Closed-walk bounds for the Γ-matrix Kitaev model on the PtS net

Spins 3/2, each with five anticommuting Hermitian matrices Γ that square to 1, sit on the infinite PtS net (square-planar and tetrahedral sites). Its 3D cell has four sites (A1, A2, B1, B2), and B1(0,1,0) is B1 shifted by (0,1,0) cells. Each cell's eight bonds are equivalent, with K = 1: A1–B1, A1–B1(0,1,0), A1–B2, A1–B2(0,1,0), A2–B1, A2–B1(1,0,0), A2–B2(0,0,−1), A2–B2(1,0,−1).
A site uses a different Γ for each of its bonds in H = Σ K ΓᵢΓⱼ. Bound the ground-state energy per site, e, without assuming a flux sector.

Bounds are rounded outwards (lower ones down, upper ones up), and any percentage after “over” down. Gaps come from the printed bounds.

Kitaev's mapping turns H into free Majorana fermions with conserved bond signs uᵢⱼ = −uⱼᵢ = ±1. For the best signs, e = −⟨|ε|⟩/2, averaged over the eigenvalues ε of Mᵢⱼ = iKuᵢⱼ. Row sums show |ε| ≤ 4. The moments μₙ = ⟨εⁿ⟩ count closed walks, and odd loops cancel against their reverses. Let w₁ be the mean product of iu around these loops, from −1 (π flux) to 1:
w₁: A1–B1(0,1,0)–A1(0,1,0)–B2(0,1,0), two squares a cell
With ΣK² = 4 at A1 and 4 at B1,
  μ₂ = 4
  μ₄ = 28 + 4w₁
  μ₆ = 232 + 72w₁
  μ₈ = 2096 + 1008w₁ + 88v
where −1 ≤ v ≤ 1 averages the 18 further loops a cell that 8 steps can trace.

Cauchy–Schwarz gives e ≥ −√μ₂/2 ≥ −1.0000. An even polynomial that touches t = |ε| from above at 3/2 and 5/2 uses more:
  17775 + 15244t² − 1328t⁴ + 64t⁶ − 30720t = (2t − 3)²(2t − 5)²(79 + 32t + 4t²) ≥ 0.
Averaging gives 30720⟨|ε|⟩ ≤ 56415 − 704w₁, which is at most 57119, at w₁ = −1. So e ≥ −57119/61440 > −0.9297.

For a trial sector, take u = 1 along each bond as listed, but −1 on A1–B1, A1(0,1,0)–B2(0,1,0), A2(0,1,0)–B2(0,1,−1) and A2(0,1,0)–B2(1,1,−1), repeated by (1,1,0), (1,−1,0) and (0,0,1). Then w₁ = −1, and this sector has μ₄ = 24 and μ₆ = 160. Hölder's inequality gives e ≤ −√(μ₂³/μ₄)/2 ≤ −0.8164, and polynomials under |ε| of degree 8, 12 and 32 give −0.9016, −0.9133 and −0.9191. An uncertified band sum is −0.9194.

Any even polynomial above |ε| on [0, 4] bounds e from below once every loop is given its worst flux. A linear program picks one of each degree, and Sturm's theorem checks it. An entry keeps the bound of an earlier polynomial, of the same or a lower degree, where that is higher. The last two columns describe the uncertified optimum, and like the gap they use the loop relations.
degree | loop types | e ≥ | with loop relations | relative gap to −0.9191 | touches at t | w₁
2 | 0 | −1.0000 | −1.0000 | 8.8% | 2.0 | –
4 | 1 | −0.9701 | −0.9701 | 5.5% | 1.8, 4.0 | −1
6 | 1 | −0.9239 | −0.9239 | 0.52% | 1.1, 2.6 | −1
8 | 7 | −0.9239 | −0.9231 | 0.44% | 1.1, 2.6, 4.0 | −1
10 | 13 | −0.9239 | −0.9214 | 0.25% | 1.0, 2.3, 2.7 | −0.99
12 | 65 | −0.9239 | −0.9211 | 0.22% | 1.0, 1.9, 2.6, 4.0 | −1
14 | 213 | −0.9239 | −0.9205 | 0.15% | 0.9, 1.6, 2.6, 3.2 | −1.00
The 8778 loop relations at degree 14 are among the linear inequalities that follow when two loops' signs fix that of a third.

The best lower bound is the table's entry for degree 14 with loop relations, from a separate polynomial that isn't printed. So −0.9205 ≤ e ≤ −0.9191. At degree 14 with the loop relations, w₁ ≥ −0.91 would force e ≥ −0.9188, so over 95% of those squares have π flux.